A lower bound worked in full for HCSi⁻, (4e, 4o)

The model geometry is linear, with these bond lengths in Å: Si–C 1.64; C–H 1.09. H is the Coulomb Hamiltonian of 4 electrons in the 4 natural orbitals of a ¹A₁ CASSCF/cc-pVDZ solution, with 9 inner orbitals (7 a₁, 1 b₁, 1 b₂) kept full.

Orbitals (C2v labels; main atomic weights):
1 (b₁), 2 (b₂): π(Si–C); C 2p 55%, Si 3p 44%
3 (b₁), 4 (b₂): π*(Si–C); Si 3p 54%, C 2p 45%

With E_pq = Σ_σ a†_pσ a_qσ, and leaving out the constant energy of the nuclei and inner orbitals, H = Σ h_pq E_pq + ½ Σ (pq|rs)(E_pq E_rs − δ_qr E_ps). The integrals below, rounded to whole millihartrees (mEh), define this finite model, whose lower bounds say nothing about the continuum. Those not related to them by permutation symmetry are zero.
h₁₁ = −1118, h₂₂ = −1118, h₃₃ = −874, h₄₄ = −874, h₁₃ = −192, h₂₄ = −192
(11|11) = 377, (22|22) = 377, (33|33) = 378, (44|44) = 378, (11|22) = 345, (11|33) = 366, (11|44) = 338, (22|33) = 338, (22|44) = 366, (33|44) = 347
(12|12) = 16, (13|13) = 109, (14|14) = 11, (23|23) = 11, (24|24) = 109, (34|34) = 16
(11|13) = 69, (11|24) = 63, (12|14) = 3, (12|23) = 3, (12|34) = 14, (13|22) = 63, (13|24) = 87, (13|33) = 66, (13|44) = 61, (14|23) = 11, (14|34) = 3, (22|24) = 69, (23|34) = 3, (24|33) = 61, (24|44) = 66

Enclose its lowest singlet energy E by a trial state and a certificate short enough to check.

Energy bounds are rounded outwards (lower ones down, upper ones up), and floors on eigenvalues and the certificate's constant are rounded down. Gaps come from the printed energies.

The determinant Φ with occupations |2200⟩ has E₀ = 2h₁₁ + 2h₂₂ + (11|11) + (22|22) + 4(11|22) − 2(12|12) = −2370. These orthogonal functions have its spin:
E₃₁E₄₂Φ, with squared norm 4 and coupling to Φ 4(13|24) − 2(14|23) = 326
E₃₁²Φ/2, with coupling to Φ (13|13) = 109, lies −2h₁₁ + 2h₃₃ − (11|11) + (33|33) − 4(11|22) + 4(22|33) + 2(12|12) − 2(23|23) = 471 above it
E₄₂²Φ/2, with coupling to Φ (24|24) = 109
E₃₁²E₄₂²Φ/4, with coupling to Φ 0
On Φ and these, H − E₀ has the lower triangle [0; 326, 2708; 109, 320, 471; 109, 320, 0, 471; 0, 326, 109, 109, 986]. The coefficients 1, −0.08, −0.17, −0.17, 0.06 give E ≤ −2370 − 68.3442/1.087 ≤ −2432.87. Full CI, which is numerically exact, gives E ≤ −2435.211, so the correlation energy E₀ − E is 65.211 mEh.

On 4 electrons, H is a sum over pairs of K = (h + h′)/3 + v, where h and h′ act on the pair's two electrons and v is their repulsion. A singlet has on average 3 singlet and 3 triplet pairs. Each costs at least K's lowest eigenvalue for its spin (the D condition). The normalized pair 11 has 2×(−1118)/3 + 377 = −368.3, and 12 has (−1118 − 1118)/3 + 345 ± 16. Here are K's blocks, as rounded lower triangles, each with a floor on its eigenvalues that was proved by exact elimination.
Singlet 11, 13, 22, 24, 33, 44: [−368.3; 7.1, −189.0; 16.0, 4.2, −368.3; 4.2, 25.0, 7.1, −189.0; 109.0, 2.8, 11.0, 4.2, −204.7; 11.0, 4.2, 109.0, 2.8, 16.0, −204.7] ≥ −430.3
Singlet 12, 14, 23, 34: [−384.3; 2.0, −315.0; 2.0, 101.0, −315.0; 98.0, 0, 0, −219.7] ≥ −430.1
Triplet 12, 14, 23, 34: [−416.3; −4.0, −337.0; 4.0, −73.0, −337.0; 76.0, −6.0, 6.0, −251.7] ≥ −446.1
Triplet 13, 24: [−407.0; 3.0, −407.0] ≥ −410.0
So E ≥ −3×430.3 − 3×446.1 = −2629.2, a gap of 297% of the correlation energy.

Holes give the Q condition. The full shell has the Fock elements F₁₁ = −1118 + 377 + 2×345 − 16 + 2×366 − 109 + 2×338 − 11 = 1221, F₂₂ = −1118 + 377 + 2×345 − 16 + 2×338 − 11 + 2×366 − 109 = 1221, F₃₃ = −874 + 378 + 2×366 − 109 + 2×338 − 11 + 2×347 − 16 = 1470, F₄₄ = −874 + 378 + 2×338 − 11 + 2×366 − 109 + 2×347 − 16 = 1470, F₁₃ = 185 and F₂₄ = 185, and the energy tr(h + F) = 1398. Its 4 holes have −F for h and the same repulsion, and form 3 singlet and 3 triplet pairs.
Singlet 11, 13, 22, 24, 33, 44: [−437.0; 10.4, −422.0; 16.0, 4.2, −437.0; 4.2, 25.0, 10.4, −422.0; 109.0, 6.1, 11.0, 4.2, −602.0; 11.0, 4.2, 109.0, 6.1, 16.0, −602.0] ≥ −663.7
Singlet 12, 14, 23, 34: [−453.0; 4.3, −548.0; 4.3, 101.0, −548.0; 98.0, 2.3, 2.3, −617.0] ≥ −662.8
Triplet 12, 14, 23, 34: [−485.0; −1.7, −570.0; 1.7, −73.0, −570.0; 76.0, −3.7, 3.7, −649.0] ≥ −678.9
Triplet 13, 24: [−640.0; 3.0, −640.0] ≥ −643.0
So E ≥ 1398 − 3×663.7 − 3×678.9 = −2629.8, a gap of 298%.

Subtracting squares first does better. Let γ_pq = ⟨E_pq⟩ and Γ_pq,rs = Σ_στ ⟨a†_pσ a†_qτ a_sτ a_rσ⟩ = Γ_qp,sr = Γ_rs,pq in a real state, so that ⟨H⟩ = Σ h_pq γ_pq + ½ Σ (pr|qs) Γ_pq,rs. ‖B‖² is ⟨B†B⟩ summed over any spin components, P†_pq = a†_p↑a†_q↓ + a†_q↑a†_p↓ (one term if p = q), and σ_pq = a†_p σ a_q with Pauli's matrices.
s₁ = ‖E₁₃ + 0.96E₂₄ + 0.34E₄₂ + 0.33E₃₁‖² = 0.1089γ₁₁ + 0.1156γ₂₂ + γ₃₃ + 0.9216γ₄₄ + 1.1089Γ₁₃,₃₁ + 1.0372Γ₂₄,₄₂ + 0.66Γ₁₁,₃₃ + 1.3136Γ₁₂,₃₄ + 2.1444Γ₁₄,₃₂ + 0.6528Γ₂₂,₄₄
s₂ = ‖E₂₃ + 0.79E₁₄ + 0.09E₂₁‖² = 0.0081γ₁₁ + γ₃₃ + 0.6241γ₄₄ + 0.18γ₁₃ + 0.0081Γ₁₂,₂₁ + 0.6241Γ₁₄,₄₁ + Γ₂₃,₃₂ + 0.1422Γ₁₁,₂₄ + 0.18Γ₁₂,₂₃ + 1.58Γ₁₃,₄₂
s₃ = ‖σ₁₃ + 0.89σ₂₄ − 0.23σ₃₁ − 0.22σ₄₂‖² = 0.1587γ₁₁ + 0.1452γ₂₂ + 3γ₃₃ + 2.3763γ₄₄ − 2.1058Γ₁₃,₁₃ − 1.0529Γ₁₃,₃₁ − 1.681Γ₂₄,₂₄ − 0.8405Γ₂₄,₄₂ + 1.38Γ₁₁,₃₃ + 0.8494Γ₁₂,₃₄ + 1.6988Γ₁₂,₄₃ − 3.7624Γ₁₄,₂₃ − 1.8812Γ₁₄,₃₂ + 1.1748Γ₂₂,₄₄
s₄ = ‖P†₂₂ + 0.64P†₂₄ + 0.26P†₄₄ + 0.21P†₁₃‖² = 1.975 − 0.0441γ₁₁ − 1.4096γ₂₂ − 0.0441γ₃₃ − 0.4772γ₄₄ − 1.6128γ₂₄ + 0.0441Γ₁₃,₁₃ + 0.0441Γ₁₃,₃₁ + 0.5Γ₂₂,₂₂ + 0.4096Γ₂₄,₂₄ + 0.4096Γ₂₄,₄₂ + 0.0338Γ₄₄,₄₄ + 0.42Γ₁₃,₂₂ + 0.2688Γ₁₃,₂₄ + 0.2688Γ₁₃,₄₂ + 0.1092Γ₁₃,₄₄ + 1.28Γ₂₂,₂₄ + 0.26Γ₂₂,₄₄ + 0.3328Γ₂₄,₄₄
s₅ = ‖E₂₁ + 0.83E₄₃ + 0.64E₁₂ + 0.2E₃₄‖² = γ₁₁ + 0.4096γ₂₂ + 0.6889γ₃₃ + 0.04γ₄₄ + 1.4096Γ₁₂,₂₁ + 0.7289Γ₃₄,₄₃ + 1.28Γ₁₁,₂₂ + 1.4624Γ₁₃,₂₄ + 1.916Γ₁₄,₂₃ + 0.332Γ₃₃,₄₄
s₆ = ‖E₄₄ + 0.95E₂₂ − 0.95E₁₁ − 0.91E₃₃‖² = 0.9025γ₁₁ + 0.9025γ₂₂ + 0.8281γ₃₃ + γ₄₄ + 0.9025Γ₁₁,₁₁ − 1.805Γ₁₂,₁₂ + 1.729Γ₁₃,₁₃ − 1.9Γ₁₄,₁₄ + 0.9025Γ₂₂,₂₂ − 1.729Γ₂₃,₂₃ + 1.9Γ₂₄,₂₄ + 0.8281Γ₃₃,₃₃ − 1.82Γ₃₄,₃₄ + Γ₄₄,₄₄
s₇ = ‖E₃₄ + 0.83E₁₂ − 0.64E₄₃ − 0.2E₂₁‖² = 0.04γ₁₁ + 0.6889γ₂₂ + 0.4096γ₃₃ + γ₄₄ + 0.7289Γ₁₂,₂₁ + 1.4096Γ₃₄,₄₃ − 0.332Γ₁₁,₂₂ − 1.4624Γ₁₃,₂₄ + 1.916Γ₁₄,₂₃ − 1.28Γ₃₃,₄₄
s₈ = ‖E₁₄ − 0.78E₂₃ − 0.13E₂₁‖² = 0.0169γ₁₁ + 0.6084γ₃₃ + γ₄₄ + 0.2028γ₁₃ + 0.0169Γ₁₂,₂₁ + Γ₁₄,₄₁ + 0.6084Γ₂₃,₃₂ − 0.26Γ₁₁,₂₄ + 0.2028Γ₁₂,₂₃ − 1.56Γ₁₃,₄₂
s₉ = ‖P†₁₁ + 0.32P†₁₃ + 0.18P†₃₃‖² = 1.2372 − 1.1024γ₁₁ − 0.1348γ₃₃ − 0.7552γ₁₃ + 0.5Γ₁₁,₁₁ + 0.1024Γ₁₃,₁₃ + 0.1024Γ₁₃,₃₁ + 0.0162Γ₃₃,₃₃ + 0.64Γ₁₁,₁₃ + 0.18Γ₁₁,₃₃ + 0.1152Γ₁₃,₃₃
s₁₀ = ‖E₂₄ − 0.96E₁₃ + 0.02E₄₂‖² = 0.0004γ₂₂ + 0.9216γ₃₃ + γ₄₄ + 0.9216Γ₁₃,₃₁ + 1.0004Γ₂₄,₄₂ − 0.0384Γ₁₂,₃₄ − 1.92Γ₁₄,₃₂ + 0.04Γ₂₂,₄₄

In ⟨H⟩ − 119s₁ − 33.3s₂ − 11s₃ − 11s₄ − 15s₅ − 10s₆ − 20s₇ − 1.7s₈ − 17.6s₉ − 27.6s₁₀, these coefficients change:
constant: −1.975×11 − 1.2372×17.6 ≥ −43.5
γ₁₁: −1118 − 0.1089×119 − 0.0081×33.3 − 0.1587×11 + 0.0441×11 − 15 − 0.9025×10 − 0.04×20 − 0.0169×1.7 + 1.1024×17.6 ≈ −1137.94
γ₂₂: −1118 − 0.1156×119 − 0.1452×11 + 1.4096×11 − 0.4096×15 − 0.9025×10 − 0.6889×20 − 0.0004×27.6 ≈ −1146.81
γ₃₃: −874 − 119 − 33.3 − 3×11 + 0.0441×11 − 0.6889×15 − 0.8281×10 − 0.4096×20 − 0.6084×1.7 + 0.1348×17.6 − 0.9216×27.6 ≈ −1109.72
γ₄₄: −874 − 0.9216×119 − 0.6241×33.3 − 2.3763×11 + 0.4772×11 − 0.04×15 − 10 − 20 − 1.7 − 27.6 ≈ −1085.24
γ₁₃: −384 − 0.18×33.3 − 0.2028×1.7 + 0.7552×17.6 ≈ −377.05
γ₂₄: −384 + 1.6128×11 ≈ −366.26
Γ₁₁,₁₁: 188.5 − 0.9025×10 − 0.5×17.6 ≈ 170.68
Γ₁₂,₁₂: 345 + 1.805×10 = 363.05
Γ₁₂,₂₁: 16 − 0.0081×33.3 − 1.4096×15 − 0.7289×20 − 0.0169×1.7 ≈ −20.02
Γ₁₃,₁₃: 366 + 2.1058×11 − 0.0441×11 − 1.729×10 − 0.1024×17.6 ≈ 369.59
Γ₁₃,₃₁: 109 − 1.1089×119 + 1.0529×11 − 0.0441×11 − 0.1024×17.6 − 0.9216×27.6 ≈ −39.1
Γ₁₄,₁₄: 338 + 1.9×10 = 357
Γ₁₄,₄₁: 11 − 0.6241×33.3 − 1.7 ≈ −11.48
Γ₂₂,₂₂: 188.5 − 0.5×11 − 0.9025×10 ≈ 173.98
Γ₂₃,₂₃: 338 + 1.729×10 = 355.29
Γ₂₃,₃₂: 11 − 33.3 − 0.6084×1.7 ≈ −23.33
Γ₂₄,₂₄: 366 + 1.681×11 − 0.4096×11 − 1.9×10 ≈ 360.99
Γ₂₄,₄₂: 109 − 1.0372×119 + 0.8405×11 − 0.4096×11 − 1.0004×27.6 ≈ −37.3
Γ₃₃,₃₃: 189 − 0.8281×10 − 0.0162×17.6 ≈ 180.43
Γ₃₄,₃₄: 347 + 1.82×10 = 365.2
Γ₃₄,₄₃: 16 − 0.7289×15 − 1.4096×20 ≈ −23.13
Γ₄₄,₄₄: 189 − 0.0338×11 − 10 ≈ 178.63
Γ₁₁,₁₃: 138 − 0.64×17.6 ≈ 126.74
Γ₁₁,₂₂: 16 − 1.28×15 + 0.332×20 = 3.44
Γ₁₁,₂₄: 6 − 0.1422×33.3 + 0.26×1.7 ≈ 1.71
Γ₁₁,₃₃: 109 − 0.66×119 − 1.38×11 − 0.18×17.6 ≈ 12.11
Γ₁₂,₂₃: 6 − 0.18×33.3 − 0.2028×1.7 ≈ −0.34
Γ₁₂,₃₄: 174 − 1.3136×119 − 0.8494×11 + 0.0384×27.6 ≈ 9.4
Γ₁₂,₄₃: 22 − 1.6988×11 ≈ 3.31
Γ₁₃,₂₂: 6 − 0.42×11 = 1.38
Γ₁₃,₂₄: 28 − 0.2688×11 − 1.4624×15 + 1.4624×20 ≈ 32.36
Γ₁₃,₃₃: 132 − 0.1152×17.6 ≈ 129.97
Γ₁₃,₄₂: 22 − 1.58×33.3 − 0.2688×11 + 1.56×1.7 ≈ −30.92
Γ₁₃,₄₄: 6 − 0.1092×11 ≈ 4.8
Γ₁₄,₂₃: 28 + 3.7624×11 − 1.916×15 − 1.916×20 ≈ 2.33
Γ₁₄,₃₂: 174 − 2.1444×119 + 1.8812×11 + 1.92×27.6 ≈ −7.5
Γ₂₂,₂₄: 138 − 1.28×11 = 123.92
Γ₂₂,₄₄: 109 − 0.6528×119 − 1.1748×11 − 0.26×11 − 0.04×27.6 = 14.43
Γ₂₄,₄₄: 132 − 0.3328×11 ≈ 128.34
Γ₃₃,₄₄: 16 − 0.332×15 + 1.28×20 = 36.62
Sharing each, unrounded, among its equal moments gives new integrals, and a new K.
Singlet 11, 13, 22, 24, 33, 44: [−417.28; 0.74, −418.73; 3.44, 0.98, −416.59; 1.21, 0.72, 1.30, −420.33; 12.11, 3.03, 11.00, 4.24, −378.95; 11.00, 3.39, 14.43, 4.42, 36.62, −366.24] ≥ −420.89
Singlet 12, 14, 23, 34: [−418.55; 4.96, −395.54; −0.01, −2.59, −420.22; 6.36, 1.16, 2.96, −389.58] ≥ −420.87
Triplet 12, 14, 23, 34: [−378.51; −1.04, −372.58; −0.33, 4.91, −373.55; 3.04, −4.84, 3.04, −343.33] ≥ −378.87
Triplet 13, 24: [−340.53; 31.64, −345.73] ≥ −374.88
So E ≥ −43.5 − 3×420.89 − 3×378.87 = −2442.78, a gap of 12%, and with the short trial state −2442.78 ≤ E ≤ −2432.87.

What each square buys, with the weights optimized afresh each time:
square | E ≥ with those up to it | E ≥ with all but it
s₁ | −2480.5 | −2614.7
s₂ | −2477.2 | −2451.1
s₃ | −2475.4 | −2451.5
s₄ | −2474.6 | −2447.8
s₅ | −2465.4 | −2473.2
s₆ | −2454.5 | −2454.4
s₇ | −2449.5 | −2452.2
s₈ | −2448.1 | −2442.4
s₉ | −2446.8 | −2447.4
s₁₀ | −2442.1 | −2446.8

A semidefinite program over all squares of aa, a†a† and a†a (DQG) certifies −2437.91 (a gap of 4.1%, in 0.03 s). Adding T1 and T2′, the sums of two squares of cubic operators whose three-electron terms cancel, gives −2436.036 (a gap of 1.3%, in 0.08 s).